Pairing of 12 active electrons in shells of a spherical metal cluster: quasi-spin bounds

Above three frozen levels, the model keeps four levels (2s, 1f, 2p, 1g) at ε = 0, 1, 2.1, 2.8 (in model units), with room for Ω = 1, 7, 3, 9 time-reversed pairs. All 12 electrons are paired (seniority 0). With p_j pairs in level j, and S₊ = Σ S_j₊ creating a pair in any state,
H = 2 p₂ + 4.2 p₃ + 5.6 p₄ − G S₊S₋, G = 0.25.
Bound the lowest energy E in this sector.

Bounds are rounded outwards (lower ones down, upper ones up), and the terms that go into them to the safe side. Gaps come from the printed numbers, unless stated otherwise.

The levels are quasi-spins 1/2, 7/2, 3/2, 9/2, with S_j₊S_j₋ = p_j(Ω_j − p_j + 1). The Fermi sea p = (1, 5, 0, 0) gives E ≤ 10 − 0.25·(1·1 + 5·3) = 6. The total quasi-spin is ≤ 10, so its Casimir gives S₊S₋ ≤ 6·15 = 90 and E ≥ 10 − 0.25·90 = −12.5. The state φ that attains 90 fills each level to 3/10, and has energy (3/10)·77 − 22.5 ≤ 0.60.

Pair vibrations (RPA). Close the lowest two levels, with eight pairs and energy 14. Let b = S_j₋/√Ω_j above and S_j₊/√Ω_j below. Then b†b is at most the number of excitations and [b, b†] ≤ 1, so Bogoliubov's sum of squares for true bosons, if stable, still bounds H from below. Give the bosons the coupling 0.072, and bound the other 0.178 of G by the Casimir. The modes solve
1/z + 7/(z − 2) + 3/(4.2 − z) + 9/(5.6 − z) = 1/0.072.
At z = 2.88 the left side is at most 0.348 + 7.955 + 2.273 + 3.309 < 1/0.072, so this chemical potential is stable, and the roots below that are ≤ 0.066 and 2.88. Their shifts from the closed levels give the zero-point energy, and the two missing pairs count at the chemical potential, so E ≥ 14 − 2·2.88 − (0.066 − 0) − (2.88 − 2) − 0.178·90 ≥ −8.73.

Cauchy–Schwarz. With weights w = 0.1, 0.4, 0.18, 0.32 of sum 1, S₊S₋ ≤ Σ S_j₊S_j₋/w_j, so H ≥ Σ f_j(p_j) with convex f_j:
f₁ = −(0.25/0.1) p(2 − p), increments −2.50
f₂ = 2 p − (0.25/0.4) p(8 − p), increments −2.38, −1.13, 0.13, 1.38, 2.63, 3.88, 5.13
f₃ = 4.2 p − (0.25/0.18) p(4 − p), increments 0.03, 2.81, 5.59
f₄ = 5.6 p − (0.25/0.32) p(10 − p), increments −1.43, 0.13, 1.69, 3.26, …, 11.07
The 6 smallest increments end at 0.13 (next: 0.13) and give p = (1, 3, 1, 1), so E ≥ −2.5 − 3.375 + 0.033 − 1.432 ≥ −7.28.

Two-level pieces. Write H as a sum of three pieces, each with one step of the spectrum and a share of G, so that E is at least the sum of their minima. With q pairs above level k, a piece is tridiagonal in q, for two quasi-spins that Perron–Frobenius makes maximal.
k | piece | quasi-spins | q | lowest ≥
1 | 2 q − 0.0175 S₊S₋ | 1/2, 19/2 | 5 to 6 | 8.656
2 | 2.2 q − 0.1475 S₊S₋ | 4, 6 | 0 to 6 | −7.170
3 | 1.4 q − 0.085 S₊S₋ | 11/2, 9/2 | 0 to 6 | −5.040
Piece 1 has diagonal (8.67, 10.53) and off-diagonal −0.0175·(√84). Shifted by −8.656, its pivots are 0.0140, 0.037 > 0.
Piece 2 has diagonal (−2.655, −2.52, −1.795, −0.48, 1.425, 3.92, 7.005) and off-diagonal −0.1475·(√216, √440, √600, √648, √560, √336). Shifted by 7.170, its pivots are 4.52, 3.61, 2.72, 1.90, 1.16, 0.563, 1.2 > 0.
Piece 3 has diagonal (−3.06, −2.34, −1.28, 0.12, 1.86, 3.94, 6.36) and off-diagonal −0.085·(18, √560, √672, √648, √500, √264). Shifted by 5.040, its pivots are 1.98, 1.52, 1.09, 0.723, 0.422, 0.410, 6.8 > 0.
Summing all three, E ≥ −3.56.

Barta. No off-diagonal element of H is positive, so E is at least the least local energy Hψ/ψ of any ψ > 0. With the amplitude Π x_j^p_j on each placement of the 6 pairs, Hψ/ψ = Σ 2ε_j p_j − G[6 + (Σ p_j/x_j)(Σ (Ω_j − p_j) x_j)]. For x = 1, 0.719, 0.437, 0.356, the five lowest of the 40 fillings p and the highest are
(0, 0, 0, 6): 33.6 − 0.25·(6 + 16.854·8.412) ≥ −3.35
(1, 5, 0, 0): 10 − 0.25·(6 + 7.955·5.953) ≥ −3.34
(0, 0, 3, 3): 29.4 − 0.25·(6 + 15.291955·8.169) ≥ −3.33
(0, 0, 1, 5): 32.2 − 0.25·(6 + 16.334·8.331) ≥ −3.32
(0, 0, 2, 4): 30.8 − 0.25·(6 + 15.813·8.25) ≥ −3.32
(0, 4, 0, 2): 19.2 − 0.25·(6 + 11.182·6.96) ≥ −1.76
So E ≥ −3.35.

The projected BCS state (S₁₊ + 0.64 S₂₊ + 0.39 S₃₊ + 0.3 S₄₊)⁶|0⟩/6! has a squared norm of about 6.23, the t⁶ coefficient of (1 + t) (1 + 0.4096 t)⁷ (1 + 0.1521 t)³ (1 + 0.09 t)⁹. It has ⟨p⟩ ≈ 0.694, 3.26, 0.699, 1.35 and, from unrounded values, Σ 2ε_j⟨p_j⟩ ≤ 16.99454 and ⟨S₊S₋⟩ ≥ 77.71387, so E ≤ 16.99454 − 0.25·77.71387 ≤ −2.4339. Barta's least and greatest local energies Hψ/ψ for a converged ψ > 0 (40 components, 10 ms) give −2.4393 ≤ E ≤ −2.4392, with ⟨p⟩ ≈ 0.693, 3.24, 0.700, 1.37. That upper bound is a gain of 8.4392 on the sea, of which this projected state misses 0.063%.

The column G = 0.25 gives the gap from each lower bound above to −2.4392, as a share of that gain. The other two use their own gains, and retuned, unrounded bounds.
method | G = 0.0625 | G = 0.25 | G = 1 | time
Casimir | 1216% | 119% | 20% | <1 ms
bosons | 195% | 75% | 14% | 70 ms
Cauchy–Schwarz | 179% | 57% | 27% | 50 ms
two-level pieces | 105% | 13% | 0.60% | 20 ms
Barta | 115% | 11% | 0.41% | 20 ms